Ground-state bootstrap of a loop of four Josephson junctions

Superconducting islands 1, 2 and 3 and the ground, 0, are joined by the junctions 1–0 (area 0.75), 1–3, 2–0 and 2–3 (two pairs at a time). A junction of the default area, 1, has capacitance C and Josephson energy 15, in units of e²/2C. H = 4nᵀc⁻¹n + V, where c is the capacitance matrix in units of C, nⱼ = −i ∂/∂φⱼ counts Cooper pairs, with no cut-off, and
  V = −11.25 cos φ₁ − 15 cos φ₂ − 15 cos(φ₁ − φ₃) − 15 cos(2φ₂ − 2φ₃).
Bound the ground energy E₀ on both sides.

Bounds, including derived ones, are rounded outwards (lower ones down, upper ones up). Gaps and growth factors come from the printed numbers.

Here c = [1.75, 0, −1; 0, 2, −1; −1, −1, 2], so the charging energy is (48n₁² + 32n₁n₂ + 64n₁n₃ + 40n₂² + 56n₂n₃ + 56n₃²)/13. The ground state is invariant under (φ₁, φ₂, φ₃) → (−φ₁, −φ₂, −φ₃). For an angle θ, write i[H, θ] = 2κm with [θ, m] = i, and V′ = i[m, V]. The stationarity of m sin tθ is the recursion 2κt⟨m cos tθ m⟩ = ⟨V′ sin tθ⟩ − ½κt³⟨cos tθ⟩. For instance, at t = 1:
  θ = φ₁: κ = 48/13, m = (3n₁ + n₂ + 2n₃)/3, V′ = 11.25 sin φ₁ + 5 sin φ₂ + 5 sin(φ₁ − φ₃) − 10 sin(2φ₂ − 2φ₃)
    ⟨m cos θ m⟩ = (585 − 192⟨cos φ₁⟩ + 260⟨cos φ₃⟩ − 585⟨cos 2φ₁⟩ − 260⟨cos(φ₁ + φ₂)⟩ + 260⟨cos(φ₁ − φ₂)⟩ − 260⟨cos(2φ₁ − φ₃)⟩ + 520⟨cos(φ₁ + 2φ₂ − 2φ₃)⟩ − 520⟨cos(φ₁ − 2φ₂ + 2φ₃)⟩)/768
  θ = φ₁ − φ₃: κ = 40/13, m = 0.4n₁ − 0.3n₂ − 0.6n₃, V′ = 4.5 sin φ₁ − 4.5 sin φ₂ + 15 sin(φ₁ − φ₃) + 9 sin(2φ₂ − 2φ₃)
    ⟨m cos θ m⟩ = (390 + 117⟨cos φ₃⟩ − 80⟨cos(φ₁ − φ₃)⟩ − 117⟨cos(2φ₁ − φ₃)⟩ + 117⟨cos(φ₁ + φ₂ − φ₃)⟩ − 117⟨cos(φ₁ − φ₂ − φ₃)⟩ − 390⟨cos(2φ₁ − 2φ₃)⟩ + 234⟨cos(φ₁ − 2φ₂ + φ₃)⟩ − 234⟨cos(φ₁ + 2φ₂ − 3φ₃)⟩)/320

For a real periodic F, H is the local energy ε = (H exp F)/exp F plus a positive form in the operators ∂ⱼ − ∂ⱼF. Take
  F = 0.9 cos φ₁ + 1.3 cos φ₂ + 1.3 cos(φ₁ − φ₃) + 0.6 cos(2φ₂ − 2φ₃)
  ∂₁F = −0.9 sin φ₁ − 1.3 sin(φ₁ − φ₃)
  ∂₂F = −1.3 sin φ₂ − 1.2 sin(2φ₂ − 2φ₃)
  ∂₃F = 1.3 sin(φ₁ − φ₃) + 1.2 sin(2φ₂ − 2φ₃)
  ε = (−11584 − 10305 cos φ₁ − 14300 cos φ₂ − 1872 cos φ₃ + 1944 cos 2φ₁ + 1872 cos(φ₁ + φ₂) − 14300 cos(φ₁ − φ₃) − 1872 cos(φ₁ − φ₂) + 3380 cos 2φ₂ + 1872 cos(2φ₁ − φ₃) − 2028 cos(φ₁ + φ₂ − φ₃) + 2028 cos(φ₁ − φ₂ − φ₃) − 1872 cos(φ₂ − 2φ₃) + 3380 cos(2φ₁ − 2φ₃) − 1872 cos(φ₁ − 2φ₂ + φ₃) − 9900 cos(2φ₂ − 2φ₃) − 1728 cos(φ₁ + 2φ₂ − 2φ₃) + 1728 cos(φ₁ − 2φ₂ + 2φ₃) + 1872 cos(3φ₂ − 2φ₃) + 1872 cos(φ₁ + 2φ₂ − 3φ₃) + 2880 cos(4φ₂ − 4φ₃))/1300
A sum of squares proves ε ≥ −38.6, so E₀ ≥ −38.6.

At level L, an operator O combines products of up to L of V's exponentials, and of up to L − 1 with one nⱼ. Every state has ⟨O†O⟩ ≥ 0, and the ground state is stationary and has ⟨O†[H, O]⟩ ≥ 0 too. The least and greatest ⟨H⟩ that they allow bound E₀, by exactly checked semidefinite duals. The gap is from the lower bound to the best trial energy, relative to the zero-point energy, E₀ − min V ≈ 19.7.

L | operators | lower, from ⟨O†O⟩ alone | lower | upper | gap | seconds
1 | 12 | −38.6 | −38.2 | none | 0.084 | 0.1
2 | 68 | −36.596 | −36.566 | −17.5 | 0.0010 | 15

Trial states give E₀ ≤ −29.5 (a product state) and E₀ ≤ −36.546 (all |nⱼ| ≤ 13). With constraints left out at level 2:

restriction | lower | distance from the best trial energy grows by
only multiples of one term's angle | −36.623 | ×3.9
⟨O†[H, O]⟩ ≥ 0 only at level 1, stationarity kept | −36.587 | ×2.1
no new operator uses 2φ₂ − 2φ₃ | −36.84 | ×15

The constraints bound other means too. The last two columns are uncertified.

mean of | certified at level 2, with ⟨H⟩ ≤ the trial energy | an optimum of ⟨O†O⟩ ≥ 0 at level 1 | product state
cos φ₁ | [0.8375, 0.8410] | 0.84 | 0.86
cos(φ₁ − φ₃) | [0.8617, 0.8642] | 0.86 | 0.76
cos φ₂ | [0.8617, 0.8642] | 0.86 | 0.90
cos(2φ₂ − 2φ₃) | [0.6887, 0.6952] | 0.70 | 0.41

O = −sin φ₁ − 0.7 sin φ₂ − 0.7 sin(φ₁ − φ₃) has zero mean, ⟨O[H, O]⟩ ≤ 6.973 and ⟨O²⟩ ≥ 0.666, so E₁ − E₀ ≤ 10.470 (diagonalization gives 10.069). The harmonic approximation min V + ½Σω, with min V ≈ −56.25 and ω ≈ 10.95, 10.95, 19.92, gives −35.34, which is provably too high.